Onsager's bound for 18 line charges in a round harmonic trap

18 classical line charges (or point vortices) move in a plane: 6 of kind A (charge q = 2, stiffness s = 1), 4 of kind B (charge q = 1, stiffness s = 2) and 8 of kind C (charge q = 1, stiffness s = 3). A pair at distance r has the energy −qq′ ln r, and the trap gives each particle qsρ²/2, where ρ is its distance from the centre. Enclose the lowest energy E₀.

Bounds are rounded outwards (lower ones down, upper ones up). Percentage gaps come from the printed bounds.

Onsager's idea is to smear each charge over a disc of radius a. By Newton's theorem that can only lower the repulsions, and it adds the self-energy q²(1/8 − ½ ln a). The result is a charged fluid, whose energy is convex in its density, so it can't lie below the fluid's equilibrium.

The fluid. A layer that encloses the charge y balances at ρ² = y/s, and adds (y/2)(1 − ln(y/s)) per unit charge, whose integral is y²(3/8 − ¼ ln(y/s)). Stiffer kinds lie inside, with empty gaps between them.
kind | y | ρ | energy
C | 0 to 8 | 0 to 1.633 | 8.3067
B | 8 to 12 | 2 to 2.449 | −12.3226
A | 12 to 24 | 3.464 to 4.899 | −206.1831
The total is −210.1990.

Smearing also raises a particle's trap energy by (1/4)qsa². The two costs are least at a² = q/s, when the disc has the fluid's density, and then total q²(3/8 − ½ ln a). The table uses the unrounded a.
kind | a | cost each | cost in all
A | 1.4142 | 0.806853 | 4.8411
B | 0.7071 | 0.548287 | 2.1931
C | 0.5774 | 0.649653 | 5.1972
Subtracting 12.2314 gives E₀ ≥ −222.44.

The best of 300 numerical descents gives −222.44 ≤ E₀ ≤ −219.08. Its particles lie at these ρ:
kind | fluid | crystal | 2a | median distance to the nearest particle of any kind
A | 3.46–4.90 | 6 at 4.09–4.14 | 2.83 | 2.50
B | 2.00–2.45 | 4 at 2.18–2.19 | 1.41 | 1.26
C | 0.00–1.63 | 1 at 0.05, 5 at 0.95–1.12, 2 at 1.40 | 1.15 | 0.97

Overlapping discs account for 0.2% of the gap (uncertified, from unrounded values): 3 BC pairs within 1.28, the closest at 1.24 (under 0.1%) and 12 CC pairs within 1.15, the closest at 0.95 (0.2%). The rest is the smeared crystal's energy above the fluid's. Relative to Σq² = 36, the gap is 9.3%. Other shapes, each at its best size, do no better:
smearing | lower bound | gap
hollow rings | −224.17 | 14%
Gaussian clouds | −223.13 | 11%
discs of one radius, 0.905 | −225.51 | 18%